Raising a lower bound a few operators at a time: 5 electrons in 6 orbitals of Mg₃⁺ as a straight chain with spacing 3.05 Å

Mg₃⁺, as a straight chain with spacing 3.05 Å. It lies along z. We keep 5 electrons in 6 delocalized ROHF/cc-pVDZ orbitals of the doublet, named by their main parts, and freeze the other 30. Filled in the mean field: 1 = σ(Mg1–Mg2) + σ(Mg2–Mg3), 2 = σ(Mg1–Mg2) − σ(Mg2–Mg3). Half filled: 3 = σ*(Mg1–Mg2–Mg3). Empty: 4 = px(Mg2), 5 = py(Mg2), 6 = σ*′(Mg1–Mg2–Mg3).

Let a_p and b_p remove an up and a down electron from orbital p, and E_pq = a_p†a_q + b_p†b_q. Then H = Σ h_pq E_pq + ½ Σ (pq|rs) (E_pq E_rs − δ_qr E_ps) is defined by these rounded integrals, with h_pq = h_qp and (pq|rs) = (qp|rs) = (rs|pq). Any others are set to zero. That can drop small repulsion integrals, apart from their mean field, which we add to h. With that and the rounding, this H is only a model of the active space. Energies are in millihartree.
h11 = −1220, h22 = −1121, h33 = −997, h44 = −991, h55 = −991, h66 = −921, h13 = 85, h26 = 54
(11|11) = 230, (11|22) = 205, (11|33) = 187, (11|44) = 221, (11|55) = 221, (11|66) = 242, (22|22) = 203, (22|33) = 180, (22|44) = 178, (22|55) = 178, (22|66) = 208, (33|33) = 180, (33|44) = 180, (33|55) = 180, (33|66) = 195, (44|44) = 267, (44|55) = 235, (44|66) = 237, (55|55) = 267, (55|66) = 237, (66|66) = 265
(12|12) = 73, (13|13) = 35, (14|14) = 30, (15|15) = 30, (16|16) = 30, (23|23) = 37, (24|24) = 4, (25|25) = 4, (26|26) = 28, (34|34) = 23, (35|35) = 23, (36|36) = 37, (45|45) = 16, (46|46) = 14, (56|56) = 14
(11|13) = −33, (11|26) = −25, (22|13) = −5, (33|13) = −9, (33|26) = −4, (44|13) = −54, (44|26) = −39, (55|13) = −54, (55|26) = −39, (66|13) = −44, (66|26) = −36
(12|16) = −11, (12|23) = 34, (12|36) = 48, (13|26) = 29, (14|34) = −26, (15|35) = −26, (16|23) = 16, (16|36) = −12, (23|36) = 22, (24|46) = −7, (25|56) = −7

E₀ is the lowest energy of this finite-basis H for 5 electrons with total spin 1/2. ⟨H⟩ is linear in the moments γ_pq = ⟨E_pq⟩ and Γ(pq|rs) = ⟨E_pq E_rs⟩ − δ_qr γ_ps, the spin-free one- and two-electron reduced density matrices (RDMs). As H is real, we can take the state to be real, with γ_pq = γ_qp and Γ(pq|rs) = Γ(rs|pq) = Γ(qp|sr). Minimizing ⟨H⟩ over all values of the moments that meet a chosen set of necessary conditions is a semidefinite program, and gives a lower bound (the variational 2-RDM method, or bootstrap).

Our operators are the excitations E_pq, the triplet excitations M_pq = √6 b_p†a_q, the singlet pairs S_pq = b_q a_p + b_p a_q, the triplet pairs T_pq = √6 a_q a_p, the hole pairs S† and T†, and c_p = √2 a_p and c†. The square roots only clear fractions. Averaging a state over all directions of its spin leaves γ and Γ unchanged, so we always do so, for trial states too. Then γ and Γ determine the averages of our operators' products. Normal ordering gives
⟨E_pq†E_rs⟩ = δ_pr γ_qs + Γ(qp|rs)
⟨M_pq†M_rs⟩ = 3δ_pr γ_qs − Γ(qp|rs) − 2Γ(qs|rp)
⟨S_pq†S_rs⟩ = Γ(pr|qs) + Γ(ps|qr)
⟨c_p†c_q⟩ = γ_pq
For holes, add 2δ_pq w_rs + 2δ_rs w_pq − δ_ps w_rq − δ_rq w_ps to each Γ(pq|rs), where w = δ − γ.

The N-representability conditions that we impose are:
- Sum rules, two for the number of electrons and one for the total spin: Σ γ_pp = 5, Σ_r Γ(pq|rr) = 4γ_pq and Σ Γ(pq|qp) = −4.
- Box bounds: 0 ≤ γ_pp ≤ 2, 0 ≤ Γ(pp|qq) ≤ 4, and any other γ is within ±1 and Γ within ±2.
- ⟨A†A⟩ ≥ 0 for each single operator A above.
- The square O†O has ⟨O†O⟩ ≥ 0 for every real combination O of the operators in a chosen basis, so that their moment matrix ⟨A†B⟩ is positive semidefinite. It has a block for each type of operator, and the constant 1 counts as type E. Complete blocks give the P (S, T), Q (S†, T†) and G (E, M) conditions.

This H is small enough to diagonalize, so we do that first. To make a trial state, we take the main kets of the exact lowest state, and optimize and round their amplitudes. This trial state, which we don't normalize, gives an upper bound. In its kets, pq creates the singlet pair a_p†b_q† + a_q†b_p†, pp creates a_p†b_p†, and a lone p creates a_p†.
ψ = 50|11 22 3⟩ − 4|22 44 1⟩ − 4|22 55 1⟩ − 3|12 33 6⟩ − 3|22 44 3⟩ − 3|22 55 3⟩ + 2|11 36 2⟩ − 2|11 66 3⟩ + 2|22 33 1⟩ − 2|22 66 3⟩ − |16 33 2⟩
Its energy is U ≈ −3923.287, and its correlation energy, counted from its first ket, is 13.3. The orbitals hold 1.96, 1.99, 0.99, 0.02, 0.02 and 0.01 electrons, each rounded separately. By the gap we mean U minus the lower bound, and by a gain or loss a rise or fall of the lower bound. We also solve with complete blocks beforehand, and use that bound and E₀ to judge our progress and decide when to stop.

We start with the operators that come nearest to annihilating ψ, those whose ⟨A†A⟩ in ψ is under 0.5 times its average over all states with this number and spin:
Block E: all but the constant, E11, E22, E31, E32, E33, E41, E42, E43, E51, E52, E53, E61, E62 and E63
Block M: all but M31, M32, M33, M41, M42, M43, M51, M52, M53, M61, M62 and M63
Block S: all but S11, S12, S13, S22 and S23
Block S†: all but S34†, S35†, S36†, S44†, S45†, S46†, S55†, S56† and S66†
Block T: all but T12, T13 and T23
Block T†: all but T34†, T35†, T36†, T45†, T46† and T56†
Block c: c4, c5, c6
Block c†: c1†, c2†
The bound is then −4710.

At each step we look for single operators or small groups that would rule out the current minimizer, and shortlist them, mainly by cheap estimates that use ψ. We try each candidate by solving again, and keep the one that raises the bound most per operator. Those that we show or work through are picked afterwards: the winner, and a sample that favours large gains and violations. Choices are made before rounding, and ties or very near ties are broken arbitrarily. Gains, losses and computed bounds follow from the rounded gaps, so a very small gain or loss shows as zero. Moments, matrix entries, weights and other diagnostics are each rounded from unrounded values, so they can disagree in the last digits, or show as zero when small. Numbers are computed in floating point unless they are called proved. Proved bounds are rounded outwards, and the windows between them come from the printed numbers, as do percentages. By the minimizer we mean the optimal moments, taken near their analytic centre if they aren't unique.

The dual solution is a certificate: it writes ⟨H⟩ as the bound plus nonnegative terms, such as weighted squares. A term's slack is its value in ψ, so the slacks add up to the gap and show where the bound, or ψ, falls short. In a tight certificate, an operator's square can therefore have a large weight only if the operator nearly annihilates ψ. A certificate's split into squares isn't unique, so squares that we quote in different places can come from different splits.

Step 1. The gap is 787. We try 27 candidates.
Slack in each block or other part of the certificate, leaving out any that rounds to zero: box bounds 773, single operators 3, E 3, M 2, S 2, S† 3, T 1.
Terms with most slack, taking at most one from each block: 58(2 + Γ(13|26)) has 112; 52(2 − Γ(14|34)) has 100; 52(2 − Γ(15|35)) has 100.
The off-diagonal moments that lower the minimizer's energy most, relative to ψ, are Γ(13|26) = −2 (−0.08 in ψ; coefficient 58 in ⟨H⟩, counting every term with this moment), γ26 = −1 (−0.03 in ψ; coefficient 108 in ⟨H⟩), Γ(14|34) = 2 (0.08 in ψ; coefficient −52 in ⟨H⟩) and Γ(15|35) = 2 (0.08 in ψ; coefficient −52 in ⟨H⟩).
As a check, we then solve for each operator not yet in block E, with these gains: the constant → 23; E11 → 23; E22 → 23; E31 → 111; E32 → 149; E33 → 23; E41 → 145; E42 → 29; E43 → 98; E51 → 145; E52 → 29; E53 → 98; E61 → 180; E62 → 174; E63 → 129.
And for each not yet in block M: M31 → 96; M32 → 197; M33 → 109; M41 → 144; M42 → 29; M43 → 100; M51 → 144; M52 → 29; M53 → 100; M61 → 245; M62 → 160; M63 → 89.
And for each not yet in block S: S11 → 171; S12 → 145; S13 → 252; S22 → 92; S23 → 85.
And for each not yet in block S†: S34† → 2; S35† → 2; S36† → 213; S44† → 163; S45† → 0; S46† → 19; S55† → 163; S56† → 19; S66† → 177.
The best of these is also the best of our candidates. We keep S13. The new certificate has S13 in the square of S44 + S55 − 0.5 S13 + 0.46 S66 + …, with weight 26, and its cross terms with S13 supply all of the coefficient −52 of Γ(14|34) in ⟨H⟩.

Step 2. The gap is 535. We try 27 candidates, and show 9.
Slack by part: box bounds 523, E 2, M 4, S 4, S† 2.
Terms with most slack: 58(2 + Γ(13|26)) has 112; 44(2 + Γ(23|36)) has 86; 32(2 + Γ(16|23)) has 63.
(a) The minimizer has Γ(16|23) = −2 (−0.02 in ψ; coefficient 32 in ⟨H⟩) and Γ(13|26) = −2 (−0.08 in ψ; coefficient 58 in ⟨H⟩). For A = S12† and B = S36†,
⟨A†A⟩ = 2 − γ11 − γ22 + Γ(11|22) + Γ(12|21) = 0.00
⟨A†B⟩ = Γ(13|26) + Γ(16|23) = −4, ⟨B†B⟩ = 2 − γ33 − γ66 + Γ(33|66) + Γ(36|63) = 1.02
So O = A + 0.9B has ⟨O†O⟩ = −6.4, against 0.65 in ψ.
Adding S36† would constrain Γ(13|26), Γ(23|36), Γ(16|23) and γ26, whose box-bound terms have slack 112 + 86 + 63 + 21 = 282. It gains 209.
(b) The minimizer has Γ(16|16) = −2 (−0.08 in ψ; coefficient 30 in ⟨H⟩), γ11 = 1.98, γ66 = 0.01, Γ(11|66) = 0.00 and Γ(16|61) = 0.00. For O = M16 − 0.6 M61,
⟨O†O⟩ = [3γ66 − 2Γ(11|66) − Γ(16|61)] + 0.36[3γ11 − 2Γ(11|66) − Γ(16|61)] + 3.6Γ(16|16) = 0.03 + 2.14 − 7.20 = −5.03, against 1.9 in ψ.
Adding M61 would constrain Γ(13|26), Γ(16|23) and Γ(16|16), whose box-bound terms have slack 112 + 63 + 58 = 233. It gains 183.
Gains from other candidates: E51 → 52; M32 → 189; M51 → 53; M62 → 152; S11 → 169; S12 → 140; S23 → 83.
We keep S36†, which puts a singlet pair into σ*(Mg1–Mg2–Mg3) and σ*′(Mg1–Mg2–Mg3).

In tables, O combines the new operators, and perhaps some already in the basis, so that its square has a negative average at the minimizer.

Step 3. The gap is 326. We try 27 candidates, and show 7.
Slack by part: box bounds 312, E 2, M 4, S 4, S† 4.
Terms with most slack: 30(2 + Γ(16|16)) has 58; 30(2 + Γ(14|14)) has 57; 30(2 + Γ(15|15)) has 57.
Off the diagonal, the energy is lowered most by Γ(13|26) = −2 (−0.08 in ψ; coefficient 58 in ⟨H⟩), γ26 = −1 (−0.03 in ψ; coefficient 108 in ⟨H⟩) and Γ(16|16) = −2 (−0.08 in ψ; coefficient 30 in ⟨H⟩).
The minimizer has Γ(11|26) = −2.00 (−0.07 in ψ; coefficient −50 in ⟨H⟩) and Γ(26|26) = −2 (−0.08 in ψ; coefficient 28 in ⟨H⟩). For A = E26, B = E62, C = E11 and D = E31,
⟨A†A⟩ = γ66 + Γ(26|62) = 0.01
⟨A†B⟩ = Γ(26|26) = −2, ⟨B†B⟩ = γ22 + Γ(26|62) = 1.96
⟨A†C⟩ = Γ(11|26) = −2.00, ⟨B†C⟩ = Γ(11|26) = −2.00, ⟨C†C⟩ = γ11 + Γ(11|11) = 3.96
⟨A†D⟩ = Γ(13|26) = −2, ⟨B†D⟩ = Γ(13|62) = −0.01, ⟨C†D⟩ = Γ(11|13) = −0.02, ⟨D†D⟩ = γ11 + Γ(13|31) = 1.00
So O = A + 0.6B + 0.5C + 0.5D has ⟨O†O⟩ = −5.7, against 1.6 in ψ.
Adding E11, E31 and E62 would constrain Γ(26|26), Γ(13|26) and γ26, whose box-bound terms have slack 54 + 50 + 21 = 125. They gain 124, and separately they gain 20, 49 and 119.
Other candidates:
add | O | ⟨O†O⟩ | in ψ | gain
E41 | E14 + 0.6 E41 | −1.7 | 0.58 | 53
E62 | E26 + 0.6 E62 | −1.7 | 0.63 | 119
M62 | M26 − 0.6 M62 | −5.1 | 1.9 | 93
S11 | S11 + S44 + S66 | −12 | 3.2 | 169
S22 | S22 + S44 + S66 | −12 | 3.7 | 90
S44†, S55†, S66† | S22† + 0.4 S44† + 0.4 S55† + 0.4 S66† | −7.7 | 1.8 | 257
We keep S11.

Step 4. The gap is 156.8. We try 27 candidates, and show 11.
Terms with most slack: 28(2 + Γ(26|26)) has 54; 26(2 + Γ(13|26)) has 50.
(a) The minimizer has Γ(26|26) = −2 (−0.08 in ψ; coefficient 28 in ⟨H⟩), γ22 = 1.94, γ66 = 0.02, Γ(22|66) = 0.00 and Γ(26|62) = 0.00. For O = M26 − 0.6 M62,
⟨O†O⟩ = [3γ66 − 2Γ(22|66) − Γ(26|62)] + 0.36[3γ22 − 2Γ(22|66) − Γ(26|62)] + 3.6Γ(26|26) = 0.06 + 2.10 − 7.20 = −5.04, against 1.9 in ψ.
Adding M62 would constrain Γ(26|26), Γ(13|26), γ26 and Γ(11|26), whose box-bound terms have slack 54 + 50 + 12 + 9 = 125. It gains 90.0.
(b) The minimizer has γ26 = −1 (−0.03 in ψ; coefficient 108 in ⟨H⟩). For O = c6 + 0.4 c2,
⟨O†O⟩ = γ66 + 0.16γ22 + 0.8γ26 = 0.02 + 0.31 − 0.80 = −0.47, against 0.31 in ψ.
Adding c2 would constrain γ26, whose box-bound term has slack 12. It gains 17.1.
(c) For O = E26 + 0.6 E62,
⟨O†O⟩ = [γ66 + Γ(26|62)] + 0.36[γ22 + Γ(26|62)] + 1.2Γ(26|26) = 0.02 + 0.70 − 2.40 = −1.68, against 0.63 in ψ.
Adding E62 would constrain Γ(26|26), Γ(13|26) and γ26, whose box-bound terms have slack 54 + 50 + 12 = 116. It gains 117.0.
Gains from other candidates: M32 → 45.9; M42 → 27.0; S12 → 17.4; S22 → 90.0; S23 → 23.3; S44†, S55† and S66† → 89.6; T12 → 63.5; T36† → 64.1.
We keep E62.

Step 5. The gap is 39.8. We try 25 candidates, and show 6.
Terms with most slack: 4.0(2 + Γ(24|24)) has 8; 4.0(2 + Γ(25|25)) has 8.
Off the diagonal, the energy is lowered most by γ26 = −0.29 (−0.03 in ψ; coefficient 108 in ⟨H⟩), Γ(13|26) = −0.40 (−0.08 in ψ; coefficient 58 in ⟨H⟩) and γ13 = −0.09 (−0.03 in ψ; coefficient 170 in ⟨H⟩).
The minimizer has Γ(24|24) = −2 (0.00 in ψ; coefficient 4 in ⟨H⟩), Γ(22|22) = 1.89 and Γ(44|44) = 0.06. For O = S44 + 0.6 S22,
⟨O†O⟩ = 2Γ(44|44) + 0.72Γ(22|22) + 2.4Γ(24|24) = 0.12 + 1.36 − 4.80 = −3.32, against 1.5 in ψ.
Adding S22 would constrain Γ(24|24) and Γ(25|25), whose box-bound terms have slack 8.0 + 8.0 = 16.0. It gains 17.5.
Other candidates:
add | O | ⟨O†O⟩ | in ψ | gain
E32 | E36 + 0.4 E32 | −0.21 | 0.11 | 3.5
E52 | E25 + 0.6 E52 | −1.7 | 0.71 | 8.4
M52 | M25 − 0.6 M52 | −5.1 | 2.1 | 8.3
S55† | S22† + 0.6 S55† | −3.4 | 1.4 | 8.0
S66† | S26† − 0.9 S11† − 0.3 S66† | −0.23 | 0.27 | 1.5
We keep S22.

If a square averages to −v at the minimizer, forcing it up to zero should raise the bound by about kv²/2, where k is its stiffness. A new operator often gains more than that, since it allows other squares too. One extra solve gives the stiffness of every square: 1/k = gᵀ(∇²Φ)⁻¹g, where g is the gradient of that average with respect to the independent moments, and Φ = −μ Σ log det is the interior-point solver's barrier, summed over the blocks and scalar inequalities, at the central path's point with μ = gap/200. These estimates can be a poor guide, so we leave them out at steps where box bounds account for much of the gap, and out of a step's table, or its set of worked examples, if that has an estimate far above the gap.

Step 6. The gap is 22.31. We try 28 candidates, and show 12.
Terms with most slack: the square of E13 + 0.59 E26 + 0.29 E66 + 0.29 E62 + … with weight 45 has 5; the square of S23† + 0.73 S12† + 0.41 S36† − 0.36 S16† with weight 53 has 5; the square of S66 + 0.85 S44 + 0.85 S55 − 0.45 S13 + … with weight 27 has 4.4.
(a) The minimizer has Γ(13|26) = −0.48 (−0.08 in ψ; coefficient 58 in ⟨H⟩), γ11 = 1.92, γ66 = 0.03, Γ(13|31) = −0.84 and Γ(26|62) = 0.00. For O = E26 + 0.4 E31,
⟨O†O⟩ = [γ66 + Γ(26|62)] + 0.16[γ11 + Γ(13|31)] + 0.8Γ(13|26) = 0.030 + 0.173 − 0.384 = −0.181, against 0.11 in ψ.
Adding E31 would give the enlarged matrix the lowest eigenvalue −0.17, whose eigenvector's square has stiffness 220, which suggests a gain of 3.2. It gains 4.98.
(b) The minimizer has Γ(11|11) = 1.87 (1.94 in ψ) and Γ(13|13) = −0.05 (0.00 in ψ; coefficient 35 in ⟨H⟩). For A = S11†, B = S33† and C = S55†,
⟨A†A⟩ = 4 − 4γ11 + 2Γ(11|11) = 0.050
⟨A†B⟩ = 2Γ(13|13) = −0.095, ⟨B†B⟩ = 4 − 4γ33 + 2Γ(33|33) = 0.25
⟨A†C⟩ = 2Γ(15|15) = −0.48, ⟨B†C⟩ = 2Γ(35|35) = −0.08, ⟨C†C⟩ = 4 − 4γ55 + 2Γ(55|55) = 3.85
So O = A + 0.4B + 0.1C has ⟨O†O⟩ = −0.050, against 0.034 in ψ.
Adding S55† would give eigenvalue −0.059 and stiffness 150, so we expect 0.26. It gains 0.53.
Gains from other candidates: E32 → 3.81; E33 → 2.49; E41 → 0.53; M32 → 1.91; M33 → 2.00; M61 → 2.10; S23 → 2.15; S44† and S55† → 1.40; T12 → 1.15; T36† → 1.99.
We keep E31.

Step 7. The gap is 17.33. We try 28 candidates, and show 7.
Slack by part: E 3.2, M 2.8, S 6.0, S† 5.3.
Off the diagonal, the energy is lowered most by γ26 = −0.19 (−0.03 in ψ; coefficient 108 in ⟨H⟩), Γ(23|36) = −0.25 (−0.04 in ψ; coefficient 44 in ⟨H⟩) and γ13 = −0.07 (−0.03 in ψ; coefficient 170 in ⟨H⟩).
The minimizer has Γ(15|51) = −0.044 (−0.01 in ψ; coefficient 30 in ⟨H⟩), Γ(15|53) = 0.013 (−0.005 in ψ; coefficient −52 in ⟨H⟩), γ33 = 0.97, γ55 = 0.055, Γ(15|35) = 0.113, Γ(35|35) = −0.02 and Γ(35|53) = −0.034. For O = E15 − 0.5 E35 − 0.1 E53,
⟨O†O⟩ = [γ55 + Γ(15|51)] + 0.25[γ55 + Γ(35|53)] + 0.01[γ33 + Γ(35|53)] − Γ(15|53) − 0.2Γ(15|35) + 0.1Γ(35|35) = 0.0110 + 0.0053 + 0.0094 − 0.0130 − 0.0226 − 0.0020 = −0.0119, against 0.015 in ψ.
Adding E53 would give eigenvalue −0.010 and stiffness 1800, so we expect 0.09. It gains 0.03.
Other candidates:
add | lowest eigenvector of the enlarged matrix | eigenvalue −v | eigenvector's square in ψ | k | kv²/2 | gain
E33 | 0.8 E26 + 0.5 E13 + 0.3 E33 + 0.2 E31 + … | −0.081 | 0.065 | 410 | 1.3 | 2.56
E51 | 0.9 E15 − 0.5 E35 + 0.1 E51 | −0.030 | 0.014 | 1300 | 0.59 | 0.33
E61 | 0.8 E16 − 0.6 E21 − 0.2 E36 + 0.1 E61 + … | −0.035 | 0.023 | 1600 | 1.0 | 1.72
M33 | 0.9 M26 + 0.3 M13 − 0.3 M33 − 0.1 M22 + … | −0.17 | 0.14 | 53 | 0.77 | 1.57
S23 | 0.9 S36 + 0.4 S23 + … | −0.18 | 0.10 | 120 | 1.9 | 2.25
S44†, S55†, S66† | 0.8 S11† − 0.4 S13† − 0.3 S26† + 0.2 S22† + … | −0.17 | 0.042 | 200 | 2.9 | 4.37
We keep E33, which counts the electrons in σ*(Mg1–Mg2–Mg3).

Step 8. The gap is 14.77. We try 28 candidates, and show 9.
Terms with most slack: the square of S23† + 0.73 S12† + 0.4 S36† − 0.15 S16† with weight 56 has 4.5; the square of S66 + 0.77 S44 + 0.77 S55 − 0.36 S13 + … with weight 34 has 3.3.
(a) The minimizer has Γ(16|16) = −0.18 (−0.08 in ψ; coefficient 30 in ⟨H⟩) and Γ(14|14) = −0.21 (−0.12 in ψ; coefficient 30 in ⟨H⟩). For A = S11†, B = S44†, C = S55† and D = S66†,
⟨A†A⟩ = 4 − 4γ11 + 2Γ(11|11) = 0.010
⟨A†B⟩ = 2Γ(14|14) = −0.42, ⟨B†B⟩ = 4 − 4γ44 + 2Γ(44|44) = 3.90
⟨A†C⟩ = 2Γ(15|15) = −0.42, ⟨B†C⟩ = 2Γ(45|45) = 0.09, ⟨C†C⟩ = 4 − 4γ55 + 2Γ(55|55) = 3.90
⟨A†D⟩ = 2Γ(16|16) = −0.35, ⟨B†D⟩ = 2Γ(46|46) = 0.05, ⟨C†D⟩ = 2Γ(56|56) = 0.05, ⟨D†D⟩ = 4 − 4γ66 + 2Γ(66|66) = 3.95
So O = A + 0.1B + 0.1C + 0.1D has ⟨O†O⟩ = −0.11, against 0.030 in ψ.
Adding S44†, S55† and S66† would give eigenvalue −0.14 and stiffness 180, so we expect 1.8. They gain 3.54, and separately they gain 0.64, 0.64 and 0.50.
(b) The minimizer has Γ(23|36) = −0.34 (−0.04 in ψ; coefficient 44 in ⟨H⟩), γ33 = 0.98, γ66 = 0.024, Γ(22|66) = 0.010, Γ(26|33) = −0.09, Γ(26|62) = 0.01 and Γ(33|33) = 0.00. For O = M26 − 0.2 M33,
⟨O†O⟩ = [3γ66 − 2Γ(22|66) − Γ(26|62)] + 0.04[3γ33 − 3Γ(33|33)] + 0.4[2Γ(23|36) + Γ(26|33)] = 0.042 + 0.118 − 0.308 = −0.148, against 0.088 in ψ.
Adding M33 would give eigenvalue −0.18 and stiffness 42, so we expect 0.68. It gains 1.38.
Gains from other candidates: E32 → 1.88; E43 → 0.00; E61 → 0.95; M62 → 0.47; S23 → 1.12; S44† → 0.64; S44† and S66† → 1.43.
We keep E32. To see why E36 and E32 go together, note that E36|11 36 2⟩ = −2 E32|11 22 3⟩. These kets have amplitudes 2 and 50 in ψ, so they cancel in E36 + 0.08 E32. Its square averages to 0.0031 in ψ, against 0.0093 for E36 alone. The new certificate has E32 in the square of E36 + 0.8 E12 + 0.47 E16 + 0.13 E32 + …, with weight 40, and its cross terms with E32 supply 10 of the coefficient 44 of Γ(23|36) in ⟨H⟩.

Step 9. The gap is 12.89. We try 29 candidates, and show 11.
(a) The minimizer has Γ(15|51) = −0.040 (−0.006 in ψ; coefficient 30 in ⟨H⟩), Γ(15|15) = −0.21 (−0.12 in ψ; coefficient 30 in ⟨H⟩), γ11 = 1.96 and γ55 = 0.047. For O = E15 + 0.1 E51,
⟨O†O⟩ = [γ55 + Γ(15|51)] + 0.01[γ11 + Γ(15|51)] + 0.2Γ(15|15) = 0.0070 + 0.0192 − 0.0420 = −0.0158, against 0.010 in ψ.
Adding E51 would give eigenvalue −0.029 and stiffness 1200, so we expect 0.50. It gains 0.30.
(b) The minimizer has Γ(16|16) = −0.18 (−0.08 in ψ; coefficient 30 in ⟨H⟩) and Γ(14|14) = −0.21 (−0.12 in ψ; coefficient 30 in ⟨H⟩). For A = S11†, B = S44†, C = S55† and D = S66†,
⟨A†A⟩ = 4 − 4γ11 + 2Γ(11|11) = 0.021
⟨A†B⟩ = 2Γ(14|14) = −0.43, ⟨B†B⟩ = 4 − 4γ44 + 2Γ(44|44) = 3.90
⟨A†C⟩ = 2Γ(15|15) = −0.43, ⟨B†C⟩ = 2Γ(45|45) = 0.09, ⟨C†C⟩ = 4 − 4γ55 + 2Γ(55|55) = 3.90
⟨A†D⟩ = 2Γ(16|16) = −0.36, ⟨B†D⟩ = 2Γ(46|46) = 0.06, ⟨C†D⟩ = 2Γ(56|56) = 0.06, ⟨D†D⟩ = 4 − 4γ66 + 2Γ(66|66) = 3.94
So O = A + 0.1B + 0.1C + 0.1D has ⟨O†O⟩ = −0.10, against 0.030 in ψ.
Adding S44†, S55† and S66† would give eigenvalue −0.14 and stiffness 230, so we expect 2.3. They gain 3.67, and separately they gain 0.72, 0.72 and 0.59.
(c) The minimizer has Γ(14|41) = −0.040 (−0.006 in ψ; coefficient 30 in ⟨H⟩), Γ(14|14) = −0.21 (−0.12 in ψ; coefficient 30 in ⟨H⟩) and γ44 = 0.047. For O = E14 + 0.1 E41,
⟨O†O⟩ = [γ44 + Γ(14|41)] + 0.01[γ11 + Γ(14|41)] + 0.2Γ(14|14) = 0.0070 + 0.0192 − 0.0420 = −0.0158, against 0.010 in ψ.
Adding E41 would give eigenvalue −0.029 and stiffness 1200, so we expect 0.50. It gains 0.30.
Gains from other candidates: E53 → 0.05; M33 → 0.59; M61 → 0.57; S44† → 0.72; S55† → 0.72; S55† and S66† → 1.52; S66† → 0.59; T23 → 0.10.
We keep S44†, S55† and S66†. Note that S11†|22 44 3⟩ = S44†|11 22 3⟩. These kets have amplitudes −3 and 50 in ψ, so they cancel in S11† + 0.06 S44†. Its square averages to 0.020 in ψ, against 0.034 for S11† alone. The new certificate has S44† in the square of S13† − 0.97 S11† + 0.3 S26† − 0.13 S44† + …, with weight 31, and its cross terms with S44† supply 15 of the coefficient 30 of Γ(14|14) in ⟨H⟩.

Step 10. The gap is 9.22. We try 23 candidates, and show 10.
Terms with most slack: the square of S23† + 0.86 S12† + 0.32 S36† + 0.03 S16† with weight 49 has 1.9; the square of S66 − 0.84 S26 − 0.52 S33 − 0.4 S13 + … with weight 13 has 1.0; the square of E36 + 0.71 E12 + 0.49 E21 + 0.18 E23 + … with weight 48 has 1.0.
(a) The minimizer has Γ(34|43) = −0.032 (−0.003 in ψ; coefficient 23 in ⟨H⟩), Γ(14|43) = 0.004 (−0.005 in ψ; coefficient −52 in ⟨H⟩), γ11 = 1.95, γ44 = 0.032, Γ(14|14) = −0.15, Γ(14|34) = 0.106 and Γ(14|41) = −0.009. For O = E34 − 0.5 E14 − 0.1 E41,
⟨O†O⟩ = [γ44 + Γ(34|43)] + 0.25[γ44 + Γ(14|41)] + 0.01[γ11 + Γ(14|41)] − Γ(14|43) − 0.2Γ(14|34) + 0.1Γ(14|14) = 0.0000 + 0.0058 + 0.0194 − 0.0040 − 0.0212 − 0.0150 = −0.0150, against 0.016 in ψ.
Adding E41 would give eigenvalue −0.011 and stiffness 1100, so we expect 0.07. It gains 0.17.
(b) The minimizer has Γ(11|13) = −0.152 (−0.04 in ψ; coefficient −66 in ⟨H⟩), γ11 = 1.949, γ13 = −0.135, γ33 = 1.010, Γ(11|11) = 1.934, Γ(11|33) = 1.95, Γ(13|13) = −0.003 and Γ(13|31) = −0.96. For O = M11 − 0.4 M13 − 0.2 M31,
⟨O†O⟩ = [3γ11 − 3Γ(11|11)] + 0.16[3γ33 − 2Γ(11|33) − Γ(13|31)] + 0.04[3γ11 − 2Γ(11|33) − Γ(13|31)] − 0.8[3γ13 − 3Γ(11|13)] + 1.2Γ(11|13) − 0.48Γ(13|13) = 0.045 + 0.014 + 0.116 − 0.041 − 0.182 + 0.001 = −0.047, against 0.11 in ψ.
Adding M31 would give eigenvalue −0.057 and stiffness 270, so we expect 0.44. It gains 1.27.
(c) The minimizer has Γ(36|63) = 0.021 (−0.005 in ψ; coefficient 37 in ⟨H⟩) and Γ(23|36) = −0.18 (−0.04 in ψ; coefficient 44 in ⟨H⟩). For A = M36 and B = M32,
⟨A†A⟩ = 3γ66 − 2Γ(33|66) − Γ(36|63) = 0.0068
⟨A†B⟩ = 3γ26 − Γ(23|36) − 2Γ(26|33) = 0.164, ⟨B†B⟩ = 3γ22 − 2Γ(22|33) − Γ(23|32) = 2.91
So O = A − 0.06B has ⟨O†O⟩ = −0.0024, against 0.020 in ψ.
Adding M32 would give eigenvalue −0.019 and stiffness 320, so we expect 0.06. It gains 0.14.
Gains from other candidates: E43 → 0.04; E51 → 0.17; E53 → 0.04; E61 → 0.16; E63 → 0.44; M33 → 0.80; S12 and S23 → 0.17.
We keep M31.

Step 11. The gap is 7.95. We try 20 candidates, and show 11.
Slack by part: single operators 0.3, E 1.8, M 1.9, S 1.0, S† 2.5, T 0.5.
(a) The minimizer has γ26 = −0.004 (−0.034 in ψ; coefficient 108 in ⟨H⟩). For A = M16, B = M12, C = M23 and D = M61,
⟨A†A⟩ = 3γ66 − 2Γ(11|66) − Γ(16|61) = 0.030
⟨A†B⟩ = 3γ26 − 2Γ(11|26) − Γ(12|61) = 0.035, ⟨B†B⟩ = 3γ22 − 2Γ(11|22) − Γ(12|21) = 0.051
⟨A†C⟩ = −2Γ(12|36) − Γ(16|32) = 0.008, ⟨B†C⟩ = −3Γ(12|32) = 0.026, ⟨C†C⟩ = 3γ33 − 2Γ(22|33) − Γ(23|32) = 0.07
⟨A†D⟩ = −3Γ(16|16) = 0.39, ⟨B†D⟩ = −3Γ(12|16) = −0.01, ⟨C†D⟩ = −2Γ(13|26) − Γ(16|23) = 0.30, ⟨D†D⟩ = 3γ11 − 2Γ(11|66) − Γ(16|61) = 5.83
So O = A − 0.6B + 0.4C − 0.1D has ⟨O†O⟩ = −0.033, against 0.054 in ψ.
Adding M61 would give eigenvalue −0.031 and stiffness 400, so we expect 0.19. It gains 0.38.
(b) The minimizer has Γ(13|26) = −0.14 (−0.08 in ψ; coefficient 58 in ⟨H⟩) and Γ(13|66) = 0.005 (−0.001 in ψ; coefficient −88 in ⟨H⟩). For A = M16, B = M36 and C = M32,
⟨A†A⟩ = 3γ66 − 2Γ(11|66) − Γ(16|61) = 0.030
⟨A†B⟩ = −2Γ(13|66) − Γ(16|63) = −0.008, ⟨B†B⟩ = 3γ66 − 2Γ(33|66) − Γ(36|63) = 0.019
⟨A†C⟩ = −2Γ(13|26) − Γ(16|23) = 0.30, ⟨B†C⟩ = 3γ26 − Γ(23|36) − 2Γ(26|33) = 0.15, ⟨C†C⟩ = 3γ22 − 2Γ(22|33) − Γ(23|32) = 2.97
So O = A + 0.8B − 0.1C has ⟨O†O⟩ = −0.025, against 0.020 in ψ.
Adding M32 would give eigenvalue −0.024 and stiffness 450, so we expect 0.13. It gains 0.16.
Gains from other candidates: E11 and E22 → 0.55; E41 → 0.12; E43 → 0.03; E51 → 0.12; E63 → 0.26; M33 → 0.38; S12 and S23 → 0.06; T12 → 0.02; T23 → 0.06.
We keep M61.

Step 12. The gap is 7.57. We try 18 candidates, and show 7.
(a) The minimizer has Γ(12|61) = 0.00 (0.03 in ψ; coefficient −22 in ⟨H⟩) and Γ(23|36) = −0.15 (−0.04 in ψ; coefficient 44 in ⟨H⟩). For A = M44, B = M26, C = M11 and D = M33,
⟨A†A⟩ = 3γ44 − 3Γ(44|44) = 0.0094
⟨A†B⟩ = −2Γ(24|46) − Γ(26|44) = −0.0110, ⟨B†B⟩ = 3γ66 − 2Γ(22|66) − Γ(26|62) = 0.050
⟨A†C⟩ = −Γ(11|44) − 2Γ(14|41) = 0.0044, ⟨B†C⟩ = −Γ(11|26) − 2Γ(12|61) = 0.011, ⟨C†C⟩ = 3γ11 − 3Γ(11|11) = 0.035
⟨A†D⟩ = −Γ(33|44) − 2Γ(34|43) = 0.030, ⟨B†D⟩ = −2Γ(23|36) − Γ(26|33) = 0.307, ⟨C†D⟩ = −Γ(11|33) − 2Γ(13|31) = −0.043, ⟨D†D⟩ = 3γ33 − 3Γ(33|33) = 2.94
So O = A + 0.9B − 0.5C − 0.1D has ⟨O†O⟩ = −0.012, against 0.033 in ψ.
Adding M33 would give eigenvalue −0.017 and stiffness 870, so we expect 0.13. It gains 0.31.
(b) The minimizer has Γ(23|36) = −0.15 (−0.04 in ψ; coefficient 44 in ⟨H⟩). For A = S36, B = S23 and C = S12,
⟨A†A⟩ = Γ(33|66) + Γ(36|63) = 0.0330
⟨A†B⟩ = Γ(23|36) + Γ(26|33) = −0.154, ⟨B†B⟩ = Γ(22|33) + Γ(23|32) = 0.99
⟨A†C⟩ = Γ(13|26) + Γ(16|23) = −0.148, ⟨B†C⟩ = Γ(12|23) + Γ(13|22) = −0.05, ⟨C†C⟩ = Γ(11|22) + Γ(12|21) = 1.95
So O = A + 0.16B + 0.08C has ⟨O†O⟩ = −0.0034, against 0.012 in ψ.
Adding S12 and S23 would give eigenvalue −0.0039 and stiffness 850, so we expect 0.01. They gain 0.01.
Gains from other candidates: E41 → 0.10; E43 → 0.02; M32 → 0.17; M63 → 0.03; T23 → 0.06.
We keep M33, which flips the spin in σ*(Mg1–Mg2–Mg3).

With 14 operators added, the bound is −3930.55 and the gap is 7.26. We stop here, because little is left to gain in this way.

To judge what completing one block would gain, we can add up kv²/2 over the negative eigenvectors that it would have at the last minimizer:
block | lowest eigenvalue | Σ kv²/2 | gain
E | −0.023 | 0.44 | 0.76
M | −0.034 | 0.33 | 0.47
S | −0.0046 | 0.01 | 0.02
S† | 0 | 0 | 0.00
T | −0.0062 | 0.02 | 0.04
T† | −0.0031 | <0.01 | 0.00
Completing every block, which gives all of P, Q and G, would leave a gap of 6.24. Adding the T1 and T2 conditions as well, ⟨O†O + OO†⟩ ≥ 0 for every cubic O, would leave 1.442.

To see which of the first 11 choices still matter, we take each out of the final basis in turn:
operators | gain when added | loss if removed now
S13 | 252 | 7.30
S36† | 209 | 6.37
S11 | 169 | 2.33
E62 | 117.0 | 1.41
S22 | 17.5 | 0.80
E31 | 4.98 | 4.84
E33 | 2.56 | 0.71
E32 | 1.88 | 1.34
S44†, S55†, S66† | 3.67 | 4.48
M31 | 1.27 | 0.85
M61 | 0.38 | 0.31

The sum-of-squares certificate for the conditions that we chose, rounded to rational numbers and verified in exact arithmetic, proves E₀ ≥ −3930.55. These are some of its main squares:
weight | operator | slack
94 | E26 + 0.15 E13 + 0.14 E31 − 0.12 E44 + … | 0.5
63 | S13† − 0.57 S11† + 0.2 S26† + 0.18 S33† + … | 0.4
57 | S23† + 0.8 S12† + 0.26 S36† + 0.08 S16† | 1.2
39 | S44 − 0.2 S13 + 0.14 S33 + 0.13 S55 + … | 0.1
38 | S55 − 0.18 S13 + 0.13 S33 + 0.07 S66 + … | 0.1
26 | S11† + 0.61 S33† + 0.52 S22† + 0.25 S26† + … | 0.7
Note that E26|12 33 6⟩ = E31|11 22 3⟩ and E26|16 33 2⟩ = E31|11 22 3⟩. In ψ, |12 33 6⟩, |16 33 2⟩ and |11 22 3⟩ have amplitudes −3, −1 and 50, so they cancel in E26 + 0.08 E31. Its square averages to 0.0048 in ψ, against 0.011 for E26 alone.
Since S13† puts an electron into the nearly full orbital 1, it nearly annihilates ψ, and its square averages to only 0.021 there.
Since S23† puts an electron into the nearly full orbital 2, it nearly annihilates ψ, and its square averages to only 0.0031 there.

With the trial state, we have proved −3930.55 ≤ E₀ ≤ −3923.28, a window of 7.27, or 55% of ψ's correlation energy. Our earlier diagonalization gave E₀ ≈ −3924.11, so the lower bound is off by 6.44 and the upper by 0.83.